Building Bazley's bound for ¹Σ⁺, ³Σ⁺ and ³Π in BeHe₂⁶⁺ (line with spacings R and 3R/2, R = 1 bohr)

Two electrons move in the continuum around fixed nuclei: Be, He(1) and He(2) lie on a line in that order, with spacings R and 3R/2, where R = 1. In atomic units Ĥ = h₁ + h₂ + 1/r₁₂, with h = −∇²/2 − 4/r_Be − 2/r_He(1) − 2/r_He(2). Energies omit the nuclear repulsion, 8/1 + 4/1.5 + 8/2.5 ≈ 13.867. The point group is C∞v, of whose rotations about the z axis only multiples of 45° are used to sort the states. In each of the sectors ¹Σ⁺ (totally symmetric), ³Σ⁺ and ³Π (transforming like x), the levels are E₀ ≤ E₁ ≤ …, with each multiplet counted once. Which configurations carry the lower bound on E₀?

Bounds are rounded outwards (lower ones down, upper ones up). Gaps and percentages come from the printed numbers.

The states of h below −1.56 are counted by the eigenvalues above 1 of its Birman–Schwinger kernel. Expanding that in 1950 Sturmians, with a bound on the rest, shows that eigenvalue number 29 is at most 0.975, so there are only 28: 10×σ + 5×π + 3×δ + φ. Gaussian orbitals |i⟩ approximate those, and 2×π + 4×σ more, marked °, allow for correlation. Bounds on their residuals prove h ≥ Σ eᵢ|i⟩⟨i| − 1.56(1 − P), where P projects on all 36. These are the main ones used below, with their radius about the centre of charge, their mean inverse distance from each kind of centre (which shows where they sit) and their e:

orbital | √⟨r²⟩ | ⟨1/r_Be⟩ | ⟨1/r_He(1)⟩ | ⟨1/r_He(2)⟩ | e
1σ | 0.934 | 3.92 | 1.08 | 0.41 | −10.869
2σ | 0.759 | 1.19 | 2.29 | 0.69 | −6.660
3σ | 1.63 | 0.54 | 0.84 | 1.98 | −4.864
1π | 1.25 | 1.09 | 0.94 | 0.46 | −4.475
4σ | 1.8 | 1.08 | 0.66 | 0.38 | −3.823
2π | 1.7 | 0.68 | 0.73 | 0.64 | −3.162
5σ | 1.7 | 0.84 | 0.95 | 0.54 | −3.095
6σ | 1.8 | 0.72 | 0.78 | 0.87 | −2.799
3π | 2.4 | 0.56 | 0.58 | 0.39 | −2.406
4π | 2.4 | 0.53 | 0.51 | 0.57 | −2.161
8σ | 3.1 | 0.53 | 0.40 | 0.31 | −2.047
6π° | 1.8 | 0.92 | 1.26 | 0.47 | −1.334
7π° | 1.7 | 1.82 | 0.88 | 0.42 | −0.695
12σ° | 1.7 | 1.71 | 1.33 | 0.58 | −0.604
13σ° | 1.9 | 1.55 | 0.85 | 2.36 | −0.485
14σ° | 1.9 | 2.69 | 0.92 | 1.07 | −0.098

Without repulsion a configuration has its bare energy, the sum of its e. A state with an electron outside P is only known to lie above −10.869 − 1.56 = −12.429, a ceiling on every bound from these orbitals. Bazley's projection restores part of the repulsion: by Cauchy–Schwarz, 1/r₁₂ is at least the operator that is (Q r₁₂ Q)⁻¹ on a set Q of configurations and 0 elsewhere, so that replacement lowers every level. A bound is set either by an eigenvalue of the matrix inside Q or by something left outside. Q starts from the lowest configuration. Each later step adds the lowest one outside if that holds the bound down, and otherwise the one that gains most at that step. The first few give a certificate: with their bare energies D on a diagonal and a rounded matrix M ≥ Q r₁₂ Q, completing squares in D + M⁻¹ − x leaves as many negative ones as there are eigenvalues below x. That is done with the exact M⁻¹ and shown rounded, without terms under 0.0005, and rounding M and x can leave it a little below the table's row for the same configurations. The conclusions use each table's last row, and not these short certificates.

¹Σ⁺ has 14·15/2 (σ⊗σ) + 7·8/2 (π⊗π) + 3·4/2 (δ⊗δ) + 1·2/2 (φ⊗φ) = 140 configurations. From above, 256 correlated Gaussians give −19.4611, which leaves 2.2769 to recover from bare (1σ)².

added to Q | its bare energy | bound set by | E₀ ≥ | recovered
(1σ)² | −10.869 − 10.869 = −21.738 | Q's matrix | −19.959 | 78.1%
1σ 4σ | −10.869 − 3.823 = −14.692 | Q's matrix | −19.919 | 79.9%
1σ 2σ | −10.869 − 6.660 = −17.529 | Q's matrix | −19.882 | 81.5%
1σ 14σ° | −10.869 − 0.098 = −10.967 | Q's matrix | −19.864 | 82.3%
1σ 13σ° | −10.869 − 0.485 = −11.354 | Q's matrix | −19.840 | 83.4%
1σ 8σ | −10.869 − 2.047 = −12.916 | Q's matrix | −19.815 | 84.5%
1σ 6σ | −10.869 − 2.799 = −13.668 | Q's matrix | −19.795 | 85.3%
all 140 |  | Q's matrix | −19.661 | 91.2%

For the first three, with x = −19.887:

rows of M | rows of M⁻¹, to four decimals | diagonal of D + M⁻¹ − x
0.563  −0.138  −0.134 | 1.8723  0.1816  0.2169 | 0.0213
−0.138  1.362  0.051 | 0.1816  0.7531  −0.0126 | 5.9481
−0.134  0.051  1.114 | 0.2169  −0.0126  0.9243 | 3.2823

The quadratic form is about 5.948(v₂ + 0.031v₁ − 0.002v₃)² + 3.282(v₃ + 0.066v₁)² + 0.0014v₁². Outside Q nothing is below 1σ 3σ at −15.733, so E₀ ≥ −19.887, against the table's −19.882.

³Σ⁺ has 14·13/2 (σ⊗σ) + 7·6/2 (π⊗π) + 3·2/2 (δ⊗δ) = 115 configurations. From above, 256 correlated Gaussians give −16.6076, which leaves 0.9214 to recover from bare 1σ 2σ.

added to Q | its bare energy | bound set by | E₀ ≥ | recovered
1σ 2σ | −10.869 − 6.660 = −17.529 | Q's matrix | −16.705 | 89.4%
1σ 3σ | −10.869 − 4.864 = −15.733 | Q's matrix | −16.687 | 91.4%
1σ 6σ | −10.869 − 2.799 = −13.668 | Q's matrix | −16.676 | 92.6%
2σ 12σ° | −6.660 − 0.604 = −7.264 | Q's matrix | −16.670 | 93.2%
2σ 4σ | −6.660 − 3.823 = −10.483 | Q's matrix | −16.664 | 93.9%
2σ 5σ | −6.660 − 3.095 = −9.755 | Q's matrix | −16.660 | 94.3%
1σ 14σ° | −10.869 − 0.098 = −10.967 | Q's matrix | −16.656 | 94.7%
all 115 |  | Q's matrix | −16.624 | 98.2%

For the first three, with x = −16.677:

rows of M | rows of M⁻¹, to four decimals | diagonal of D + M⁻¹ − x
1.214  −0.297  −0.160 | 0.8651  0.1240  0.0839 | 0.0131
−0.297  2.290  −0.321 | 0.1240  0.4639  0.0795 | 1.4079
−0.160  −0.321  2.123 | 0.0839  0.0795  0.4894 | 3.4984

The quadratic form is about 3.498(v₃ + 0.024v₁ + 0.023v₂)² + 1.406(v₂ + 0.087v₁)² + 0.0005v₁². Outside Q nothing is below 1σ 4σ at −14.692, so E₀ ≥ −16.677, against the table's −16.676.

³Π has 14·7 (σ⊗π) + 7·3 (π⊗δ) + 3·1 (δ⊗φ) = 122 configurations. From above, 256 correlated Gaussians give −14.4216, which leaves 0.9224 to recover from bare 1σ 1π.

added to Q | its bare energy | bound set by | E₀ ≥ | recovered
1σ 1π | −10.869 − 4.475 = −15.344 | Q's matrix | −14.524 | 88.9%
1σ 3π | −10.869 − 2.406 = −13.275 | Q's matrix | −14.511 | 90.3%
1σ 2π | −10.869 − 3.162 = −14.031 | Q's matrix | −14.502 | 91.3%
1σ 6π° | −10.869 − 1.334 = −12.203 | Q's matrix | −14.494 | 92.2%
1π 4σ | −4.475 − 3.823 = −8.298 | Q's matrix | −14.487 | 92.9%
1σ 7π° | −10.869 − 0.695 = −11.564 | Q's matrix | −14.481 | 93.6%
1σ 4π | −10.869 − 2.161 = −13.030 | Q's matrix | −14.474 | 94.3%
all 122 |  | Q's matrix | −14.442 | 97.8%

For the first three, with x = −14.503:

rows of M | rows of M⁻¹, to four decimals | diagonal of D + M⁻¹ − x
1.219  −0.240  0.253 | 0.8562  0.0767  −0.1001 | 0.0152
−0.240  2.270  −0.314 | 0.0767  0.4576  0.0646 | 1.6856
0.253  −0.314  1.923 | −0.1001  0.0646  0.5437 | 1.0157

The quadratic form is about 1.686(v₂ + 0.045v₁ + 0.038v₃)² + 1.013(v₃ − 0.102v₁)² + 0.0013v₁². Outside Q nothing is below 1σ 4π at −13.030, so E₀ ≥ −14.503, against the table's −14.502.

Taking out of the full Q every configuration with an orbital of one symmetry lowers the bounds by:

orbitals | ¹Σ⁺ | ³Σ⁺ | ³Π
σ | 2.077 (to bare (1σ)²) | 0.905 (to bare 1σ 2σ) | 0.902 (to bare 1σ 1π)
π | 0.048 | 0.005 | 0.902 (to bare 1σ 1π)
δ | under 0.001 | under 0.001 | 0.004
φ | under 0.001 | unused | under 0.001

The full bounds took 30 s. In the vector that attains each (uncertified), the slack comes from the projected repulsion and from replacing h by e. Those two parts reach from the unrounded bound up to that vector's own true energy, and so need not add up to the gap to the Gaussians' upper bound. That gap is also given relative to the ionization energy (the ion's ground energy, from a separate trial function, less this level's upper bound: −10.867 + 19.461 = 8.594 for ¹Σ⁺, −10.867 + 16.607 = 5.740 for ³Σ⁺, −10.867 + 14.421 = 3.554 for ³Π).

sector | leading weights | true − projected repulsion | ⟨h₁ + h₂⟩ − bare | gap
¹Σ⁺ | (1σ)² 0.985, 1σ 2σ 0.0089, 1σ 4σ 0.0028 | 2.1949 − 1.9846 = 0.2103 | 0.0121 | 0.1999 (2.3%)
³Σ⁺ | 1σ 2σ 0.986, 1σ 3σ 0.011, 1σ 6σ 0.00094 | 0.8849 − 0.8738 = 0.0111 | 0.0060 | 0.0164 (0.29%)
³Π | 1σ 1π 0.971, 1σ 2π 0.019, 1σ 3π 0.0050 | 0.8679 − 0.8510 = 0.0169 | 0.0081 | 0.0204 (0.57%)